Sums of squares for a spin-½ chain with XXZ, ZZX, YY and X terms

Each site n ∈ ℤ has a spin ½, with Pauli matrices Xₙ, Yₙ, Zₙ, and

H = Σₙ [XₙXₙ₊₁Zₙ₊₂ + ZₙZₙ₊₁Xₙ₊₂ − 0.5 YₙYₙ₊₁ − Xₙ].

Bound the ground-state energy per site, e, by writing H as a constant plus squares.

Bounds are rounded outwards (lower ones down, upper ones up), but values after ≈ are rounded to the nearest. Gaps come from the printed numbers.

Term by term, e ≥ −3.5. Anticommuting terms do better, with a term shared among its translates where that helps: (X₁X₂Z₃ − 0.5Y₃Y₄ − X₃)² = 2.25 and ((1/3)Z₁Z₂X₃ + (1/3)Z₂Z₃X₄ + (1/3)Z₃Z₄X₅)² = 1/3, so e ≥ −1.5 − √(1/3) ≥ −2.078.

A square A†A has a nonnegative mean, and a Pauli string's lies in [−1, 1]. Write ≃ for equality once summed over translates.
A = 11 − 5X₃ − 3Y₃Y₄ + 5X₁X₂Z₃ + 3Z₁Z₂X₃ + X₂X₃Z₄ + 3Z₂Z₃X₄ has A†A = 199 − 110X₃ − 30Z₁Z₂ − 66Y₃Y₄ − 10X₂Z₄ + 110X₁X₂Z₃ + 66Z₁Z₂X₃ + 22X₂X₃Z₄ − 6X₂Z₃X₄ − 18Z₂X₃Z₄ + 66Z₂Z₃X₄ ≃ 199 − 110X₁ − 66Y₁Y₂ − 30Z₁Z₂ − 10X₁Z₃ + 132X₁X₂Z₃ − 6X₁Z₂X₃ − 18Z₁X₂Z₃ + 132Z₁Z₂X₃.
B = 3Y₁ + 2iX₂ + 3X₁Y₂ + 3iX₁Z₂ + iY₂Y₃ + 4iX₁X₂Z₃ has B†B = 48 − 18X₂ + 12X₁Z₂ + 18Z₁Z₂ + 24Z₂Z₃ + 16X₁Z₃ + 8X₁Z₂X₃ + 24Z₁X₂Z₃ ≃ 48 − 18X₁ + 12X₁Z₂ + 42Z₁Z₂ + 16X₁Z₃ + 8X₁Z₂X₃ + 24Z₁X₂Z₃.
The summand of H is then ≃ (1/132) A†A + (5/924) B†B − 1633/924 − (16/231) X₁ − (5/77) X₁Z₂ − (5/462) X₁Z₃ + (1/462) X₁Z₂X₃ + (1/154) Z₁X₂Z₃, so e ≥ −1775/924 ≈ −1.9210, after subtracting the sizes of the leftover strings.

A better choice:
C = 10 − 5X₃ − 3Y₃Y₄ + 4X₁X₂Z₃ + 3Z₁Z₂X₃ + X₂X₃Z₄ + 3Z₂Z₃X₄ + X₃X₄Z₅ has C†C = 170 − 100X₃ − 30Z₁Z₂ − 60Y₃Y₄ − 10X₄Z₅ − 10X₂Z₄ + 80X₁X₂Z₃ + 60Z₁Z₂X₃ + 20X₂X₃Z₄ − 6X₂Z₃X₄ − 18Z₂X₃Z₄ + 60Z₂Z₃X₄ + 20X₃X₄Z₅ + 6Z₃Z₄Z₅ + 6Z₁Z₂X₄Z₅ ≃ 170 − 100X₁ − 10X₁Z₂ − 60Y₁Y₂ − 30Z₁Z₂ − 10X₁Z₃ + 120X₁X₂Z₃ − 6X₁Z₂X₃ − 18Z₁X₂Z₃ + 120Z₁Z₂X₃ + 6Z₁Z₂Z₃ + 6Z₁Z₂X₄Z₅.
D = 3Y₁ + 2iX₂ + 4X₁Y₂ + 4iX₁Z₂ + iY₂Y₃ + 4iX₁X₂Z₃ − iZ₁Z₂X₃ + iX₂X₃Z₄ has D†D = 64 − 32X₂ + 16X₁Z₂ + 24Z₁Z₂ + 32Z₂Z₃ + 4X₃Z₄ + 16X₁Z₃ + 14X₁Z₂X₃ + 22Z₁X₂Z₃ − 2Z₂Z₃Z₄ + 8X₁Z₂X₃Z₄ ≃ 64 − 32X₁ + 20X₁Z₂ + 56Z₁Z₂ + 16X₁Z₃ + 14X₁Z₂X₃ + 22Z₁X₂Z₃ − 2Z₁Z₂Z₃ + 8X₁Z₂X₃Z₄.
E = 2Y₃ − X₂Y₃ − iZ₁Z₂X₃ + 2iX₃X₄Z₅ has E†E = 10 − 4X₂ − 4Z₁Z₂Z₃ + 8Z₃X₄Z₅ − 4X₂Z₃X₄Z₅ − 4Z₁Z₂X₄Z₅ ≃ 10 − 4X₁ + 8Z₁X₂Z₃ − 4Z₁Z₂Z₃ − 4X₁Z₂X₃Z₄ − 4Z₁Z₂X₄Z₅.
The summand of H is then ≃ (1/120) C†C + (1/240) D†D + (7/960) E†E − 281/160 − (1/240) X₁ + (1/60) Z₁Z₂ + (1/60) X₁Z₃ − (1/120) X₁Z₂X₃ − (1/80) Z₁Z₂Z₃ − (1/240) X₁Z₂X₃Z₄ − (1/48) Z₁Z₂X₄Z₅, so e ≥ −883/480 ≈ −1.8396, after subtracting the sizes of the leftover strings.

Matrix-product states of bond dimension χ give e ≤ −1.550 (χ = 2), −1.578 (χ = 4) and −1.580 (χ = 8 to 32). From its unrounded means, the best has ⟨C†C⟩ = 14.2, ⟨D†D⟩ = 7.5 and ⟨E†E⟩ = 5.2. With their weights these contribute 0.118 + 0.031 + 0.038 = 0.187 to its excess of about 0.260 over −883/480, and the leftover strings the rest. The best product state found has −1.153, which puts the correlation energy at about 0.427. Gaps to −1.580 below are fractions of that.

A semidefinite program finds the best squares built from all strings, of limited length, in a window of sites, with leftover terms of H bounded by their size:

most factors | most sites spanned | window | strings | e ≥ | gap | time
1 | 1 | 4 | 13 | −3.071 | 349% | 0.02 s
1 | 1 | 12 | 37 | −3.066 | 348% | 0.03 s
2 | 2 | 4 | 40 | −1.825 | 57% | 0.03 s
2 | 2 | 10 | 112 | −1.769 | 44% | 0.4 s
2 | 3 | 6 | 100 | −1.615 | 8.2% | 0.2 s
3 | 3 | 4 | 112 | −1.620 | 9.4% | 0.2 s
3 | 3 | 6 | 208 | −1.596 | 3.7% | 3 s
2 | 3 | 10 | 184 | −1.605 | 5.9% | 3 s

So −1.596 ≤ e ≤ −1.580. The lower bound comes from the row (3, 3, 6), by a separate certificate that is not printed. The row (2, 3, 6) falls from −1.615 to −1.628 when the squares may not use YₙZₙ₊₁ anywhere, −1.627 without XₙZₙ₊₁, −1.625 without ZₙZₙ₊₁, −1.625 without ZₙYₙ₊₁, −1.624 without Xₙ, −1.624 without Zₙ, −1.623 without YₙXₙ₊₁ and −1.621 without XₙXₙ₊₁. Other strings, which it uses no more than these, were not tested.

uncertified mean | best row's optimum | trial state
XₙXₙ₊₁Zₙ₊₂ | −0.339 | −0.317
ZₙZₙ₊₁Xₙ₊₂ | −0.311 | −0.295
YₙYₙ₊₁ | 0.482 | 0.462
Xₙ | 0.704 | 0.737
XₙZₙ₊₁ | −0.254 | −0.255
ZₙZₙ₊₁ | −0.302 | −0.303
XₙZₙ₊₂ | −0.174 | −0.153
XₙZₙ₊₁Xₙ₊₂ | −0.375 | −0.361
ZₙXₙ₊₁Zₙ₊₂ | −0.158 | −0.111